Ising model on the spinel cation lattice, with J₁, J₂, J₃, J₄ and J₅′

The infinite spinel cation lattice has sites (1,1,−3), (3,−1,−1) of type A and (0,0,0), (2,2,0), (2,0,2), (0,2,2) of type B, repeated with periods (4,4,0), (4,0,4) and (0,4,4), with metric R² = x² + y² + z². Each site has a spin σ = ±1, and H = Σ J σᵢσⱼ, counting each pair once, with couplings labelled by symmetry class.

class | R² | example | pairs per site
1 | 8 | (0,0,0) to (2,2,0), B–B | 2
2 | 11 | (−3,1,1) to (0,0,0), A–B | 4
3 | 12 | (−1,3,−1) to (−3,1,1), A–A | 2/3
4 | 24 | (0,0,0) to (4,−2,2), B–B | 4
5′ | 27 | (3,3,3) to (0,0,0), A–B, Δz = ±3 | 4/3

Bound the ground-state energy per site, E₀, for (J₁, J₂, J₃, J₄, J₅′) = (4, −2, 1, 3, −4), (−20, −7, 10, 18, 15) and (20, 19, 12, 8, 4).

With spatial averages C = ⟨σᵢσⱼ⟩, the energy per site is E = 2J₁C₁ + 4J₂C₂ + (2/3)J₃C₃ + 4J₄C₄ + (4/3)J₅′C₅′. An inequality that holds in every state of a small cluster can be averaged over all the cluster's symmetry images. That makes it a linear constraint on these moments in any configuration, periodic or not. Below, a, b, c, … are the values on a cluster's sites, in order, and brackets give the classes of their pairs. Each step adds a constraint that the last optimum violates, and minimizes E again. The steps were picked from a wider search, with the final certificate known.

For (4, −2, 1, 3, −4), E = 8C₁ − 8C₂ + (2/3)C₃ + 12C₄ − (16/3)C₅′. Term by term, E ≥ −34 at the moments (C₁, C₂, C₃, C₄, C₅′) = (−1, 1, −1, −1, 1).
On the triangle a (0,0,0), b (2,2,0), c (−1,−1,3) [ab in class 1; ac in 2; bc in 5′], ⟨(a+b−c)²⟩ = 3 + 2C₁ − 2C₂ − 2C₅′ ≥ 1, as the sum is odd, so L₁ = 1 + C₁ − C₂ − C₅′ ≥ 0. It was −2 at the last optimum; now linear programming gives E ≥ −70/3 at (−1, 1, −1, −1, −1).
On the equilateral triangle a (−4,2,−2), b (0,0,0), c (−2,4,2) [all pairs in class 4], (a+b+c)² ≥ 1 gives L₂ = 1 + 3C₄ ≥ 0. It was −2; now E ≥ −46/3 at (−1, 1, −1, −1/3, −1).
On (0,0,0), (−3,1,1), (−2,4,2) [ab, bc in 2; ac in 4], (a−b+c)² ≥ 1 gives L₃ = 1 − 2C₂ + C₄ ≥ 0. It was −4/3; now E ≥ −122/9 at (−1, 1/3, −1, −1/3, −1/3).
On (0,0,0), (2,2,0), (2,0,2) [all pairs in class 1], (a+b+c)² ≥ 1 gives L₄ = 1 + 3C₁ ≥ 0. It was −2; now E ≥ −106/9 at (−1/3, 1/3, −1, −1/3, 1/3).
On (−1,3,−1), (0,0,0), (−3,1,1) [ab, bc in 2; ac in 3], (a−b+c)² ≥ 1 gives L₅ = 1 − 2C₂ + C₃ ≥ 0. It was −2/3; now E ≥ −34/3 at (−1/3, 1/3, −1/3, −1/3, 1/3).
On a (3,−1,−1), b (0,0,0), c (2,2,0), d (2,0,2), e (0,2,2) [bc, bd, be, cd, ce, de in 1; ab, ac, ad in 2; ae in 5′], ⟨(b+c+d+e−a)²⟩ = 5 + 12C₁ − 6C₂ − 2C₅′ ≥ 1, so L₆ = 2 + 6C₁ − 3C₂ − C₅′ ≥ 0. It was −4/3; now E ≥ −478/45 at (−1/15, 1/3, −1/3, −1/3, 3/5).
On a (−4,2,−2), b (−1,3,−1), c (0,0,0), d (−3,1,1), e (−2,4,2) [ab, ad, bc, be, cd, de in 2; bd in 3; ac, ae, ce in 4], ⟨(a−b+c−d+e)²⟩ = 5 − 12C₂ + 2C₃ + 6C₄ ≥ 1, so L₇ = 2 − 6C₂ + C₃ + 3C₄ ≥ 0. It was −4/3; now E ≥ −158/15 at (−1/5, 0, −1, −1/3, 4/5).
On (0,0,0), (5,1,1), (0,2,2) [ac in 1; ab, bc in a further class 5, with R² = 27], (a+b+c)² ≥ 1 gives 1 + C₁ + 2C₅ ≥ 0. On a (0,−2,−2), b (0,0,0), c (2,2,0), d (−3,1,1), e (−1,−1,3) [ab, bc in 1; bd, be in 2; de in 3; ac in 4; ae, cd in 5; ad, ce in 5′], ⟨(a+b+c−d−e)²⟩ = 5 + 4C₁ − 4C₂ + 2C₃ + 2C₄ − 4C₅′ − 4C₅ ≥ 1, so 2 + 2C₁ − 2C₂ + C₃ + C₄ − 2C₅′ − 2C₅ ≥ 0. Adding these two cancels C₅ and leaves L₈ = 3 + 3C₁ − 2C₂ + C₃ + C₄ − 2C₅′ ≥ 0. It was −8/15; now E ≥ −31/3 at (−1/6, 1/12, −1/2, −1/3, 3/4).
The certificate is E + 31/3 = (33/8)L₁ + (43/12)L₂ + (11/24)L₆ + (7/24)L₇ + (3/8)L₈, in which no term is negative. From above, a search of periodic cells suggests σ = −1 only at (0,2,−6), (−2,2,−4), (0,4,−4), (1,1,−3), (−1,3,−1), (0,0,0), (2,2,0), (0,2,2), (3,3,3), (0,−2,6), (−2,0,6), (1,5,9), with periods (4,4,0), (4,−4,0), (0,0,16) (24-site cell). Per cell 28 of 48, 44 of 96, 12 of 16, 64 of 96 and 4 of 32 pairs are antiparallel, which matches the optimum, so E₀ = −31/3.
Relative to the ordering energy (a uniformly random configuration’s energy minus this one’s), 31/3, the gap went 229%, 126%, 48%, 31%, 14%, 9.7%, 2.8%, 1.9%, 0, and dropping one constraint reopens it to 9.7% (L₁), 69% (L₂), 3.9% (L₆), 2.8% (L₇) or 1.9% (L₈). For general couplings the multipliers are (−5J₁ − 9J₂ − 9J₃ − 11J₅′)/8 on L₁, (J₁ + 5J₂ − 3J₃ + 16J₄ − J₅′)/12 on L₂, (9J₁ − 3J₂ − 3J₃ + 7J₅′)/24 on L₆, (J₃ + 3J₅′ − 3J₁ − 15J₂)/24 on L₇ and (J₁ + 5J₂ + 5J₃ − J₅′)/8 on L₈. Varying J₅′ alone, the proof holds for −39/7 ≤ J₅′ ≤ −1. Above −1 the structure is beaten by σ = −1 only where x ≡ 0, 1 mod 4 (6-site cell), with moments (−1/3, 0, −1, −1/3, 0).

For (−20, −7, 10, 18, 15), E = −40C₁ − 28C₂ + (20/3)C₃ + 72C₄ + 20C₅′. With L₁ to L₈, E ≥ −272/3 at (1, 0, −1, −1/3, −1).
On the sites of L₁, (b+c−a)² ≥ 1 gives L₉ = 1 − C₁ − C₂ + C₅′ ≥ 0. It was −1; now E ≥ −212/3 at (1, 0, −1, −1/3, 0).
On (−2,−2,0), (0,0,0), (2,0,2) [ab, bc in 1; ac in 4], (a−b+c)² ≥ 1 gives L₁₀ = 1 − 2C₁ + C₄ ≥ 0. It was −4/3; now E ≥ −172/3 at (1/3, 0, −1, −1/3, −2/3).
On a (3,−1,−1), b (0,0,0), c (3,3,3), d (5,1,1) [ab in 2; cd, da in 3; bc in 5′], one of a = b, b ≠ c, c ≠ d, d ≠ a must fail. Their failure rates obey (1 − C₂)/2 + (1 + C₅′)/2 + 2(1 + C₃)/2 ≥ 1, or L₁₁ = 2 − C₂ + 2C₃ + C₅′ ≥ 0. It was −2/3; now E ≥ −500/9 at (1/3, 1/18, −2/3, −1/3, −11/18).
On a (0,−2,−2), b (0,0,0), c (2,2,0), d (−3,1,1), e (−1,−1,3) [ab, bc in 1; bd, be in 2; de in 3; ac in 4; ae, cd in 5; ad, ce in 5′], ⟨(a−b+c+d+e)²⟩ = 5 − 4C₁ − 4C₂ + 2C₃ + 2C₄ + 4C₅′ + 4C₅ ≥ 1, so 2 − 2C₁ − 2C₂ + C₃ + C₄ + 2C₅′ + 2C₅ ≥ 0. On a (0,−2,−2), b (4,−4,0), c (0,0,0), d (4,−2,2), e (2,0,2) [ac, bd, ce, de in 1; ab, ae, be, cd in 4; ad, bc in a further class 6′, with R² = 32], ⟨(a+b−c−d+e)²⟩ = 5 − 8C₁ + 8C₄ − 4C₆′ ≥ 1, so 1 − 2C₁ + 2C₄ − C₆′ ≥ 0. On a (4,0,−4), b (3,−1,−1), c (4,−4,0), d (0,0,0), e (5,1,1) [ab, bc, bd in 2; be in 3; ae, ce, de in 5; ac, ad, cd in 6′], ⟨(a−b+c+d−e)²⟩ = 5 − 6C₂ + 2C₃ − 6C₅ + 6C₆′ ≥ 1, so 2 − 3C₂ + C₃ − 3C₅ + 3C₆′ ≥ 0. Adding these three with weights 3, 6 and 2 cancels C₅ and C₆′ and leaves L₁₂ = 16 − 18C₁ − 12C₂ + 5C₃ + 15C₄ + 6C₅′ ≥ 0. It was −8/3; now E ≥ −52 at (1/3, 1/6, 0, −1/3, −1/2).
The certificate is E + 52 = (50/3)L₂ + 12L₉ + 2L₁₀ + (4/3)L₁₂. Take σ = +1 only where y ≡ 0, 6, 7 mod 8 (12-site cell). Per cell 8 of 24, 20 of 48, 4 of 8, 32 of 48 and 12 of 16 pairs are antiparallel, which matches the optimum, so E₀ = −52.
Relative to the ordering energy, 52, the gap went 74%, 36%, 10%, 6.8%, 0, and dropping one constraint reopens it to 64% (L₂), 15% (L₉), 5.1% (L₁₀) or 6.8% (L₁₂). In this structure (1,1,5) and (1,5,1) and their periodic copies can each change at no cost, and no two share a term, so the residual entropy is at least (1/6) ln 2 per site.

For (20, 19, 12, 8, 4), E = 40C₁ + 76C₂ + 8C₃ + 32C₄ + (16/3)C₅′. With L₁ to L₁₂, E ≥ −340/3 at (−1/3, −1, −1, −1/3, −1).
On a (0,−2,−2), b (3,−1,−1), c (0,0,0), d (2,2,0), e (2,0,2) [ac, cd, ce, de in 1; ab, bc, bd, be in 2; ad, ae in 4], ⟨(a+b+c+d+e)²⟩ = 5 + 8C₁ + 8C₂ + 4C₄ ≥ 1, so L₁₃ = 1 + 2C₁ + 2C₂ + C₄ ≥ 0. It was −2; now E ≥ −208/3 at (1/2, −1, −1, 0, −1).
On the sites of L₇, ⟨(a+b+c+d+e)²⟩ = 5 + 12C₂ + 2C₃ + 6C₄ ≥ 1, so L₁₄ = 2 + 6C₂ + C₃ + 3C₄ ≥ 0. It was −5; now E ≥ −1756/39 at (−4/13, −9/13, −11/13, 1, −1).
On the sites of L₆, ⟨(a+b+c+d+e)²⟩ = 5 + 12C₁ + 6C₂ + 2C₅′ ≥ 1, so L₁₅ = 2 + 6C₁ + 3C₂ + C₅′ ≥ 0. It was −38/13; now E ≥ −100/3 at (0, −1/3, 1, −1/3, −1).
On a cluster of 12 sites, optimized weights (not listed), checked on all 2¹² states, give L₁₆ = 75 + 90C₁ + 149C₂ + 3C₃ + 98C₄ + 5C₅′ ≥ 0. It was −28/3; now E ≥ −3044/93 at (0, −15/31, 1, −1/31, −17/31).
On a (0,−4,−4), b (−4,0,−4), c (1,1,−3), d (0,−2,−2), e (−2,0,−2), f (3,−1,−1), g (−1,3,−1), k (−4,−4,0), l (−2,−2,0), m (0,0,0), o (2,2,0), p (4,4,0), r (1,−3,1), s (−3,1,1), t (2,0,2), u (0,2,2), v (−1,−1,3), w (4,0,4), β (0,4,4), add these lines, whose means follow the arrows:
  9(dm + em + lm + mo + mt + mu) + 7(de + dl + el + ot + ou + tu) + ad + be + kl + op + tw + uβ → 102C₁
  3(cd + ce + cm + dr + es + fm + fo + ft + gm + go + gu + lr + ls + mr + ms + mv + tv + uv) + co + df + eg + lv + rt + su → 60C₂
  −2(cf + cg + fr + gs + rv + sv) → −12C₃
  5(do + dt + eo + eu + lt + lu) + ae + al + bd + bl + dk + ek + ow + oβ + pt + pu + tβ + uw → 42C₄
  5(cl + ds + er + fu + gt + ov) + af + bg + cp + kv + rw + sβ → 36C₅′
Over 2¹⁹ states the least sum is −60, so L₁₇ = 10 + 17C₁ + 10C₂ − 2C₃ + 7C₄ + 6C₅′ ≥ 0. It was −11/31; now E ≥ −9512/291 at (−11/97, −26/97, 31/97, −23/97, −50/97).
The certificate is E + 9512/291 = (442/97)L₁₃ + (794/97)L₁₄ + (1306/291)L₁₅ + (2/97)L₁₆ + (12/97)L₁₇. Take σ = −1 only where x − y + z ≡ 0 mod 8 (6-site cell). Per cell 6 of 12, 18 of 24, 0 of 4, 12 of 24 and 6 of 8 pairs are antiparallel, and the moments are (0, −1/2, 1, 0, −1/2), so −9512/291 ≤ E₀ ≤ −98/3. The gap, (2/97)·1 = 2/97, comes from L₁₆ = 1. The search did not close it.
Relative to the ordering energy, 98/3, the gap went 247%, 112%, 38%, 2.0%, 0.20%, 0.063%, and dropping one constraint widens it to 2.4% (L₁₃), 81% (L₁₄), 38% (L₁₅), 0.089% (L₁₆) or 0.20% (L₁₇).

The searches whose results were kept took 3 s.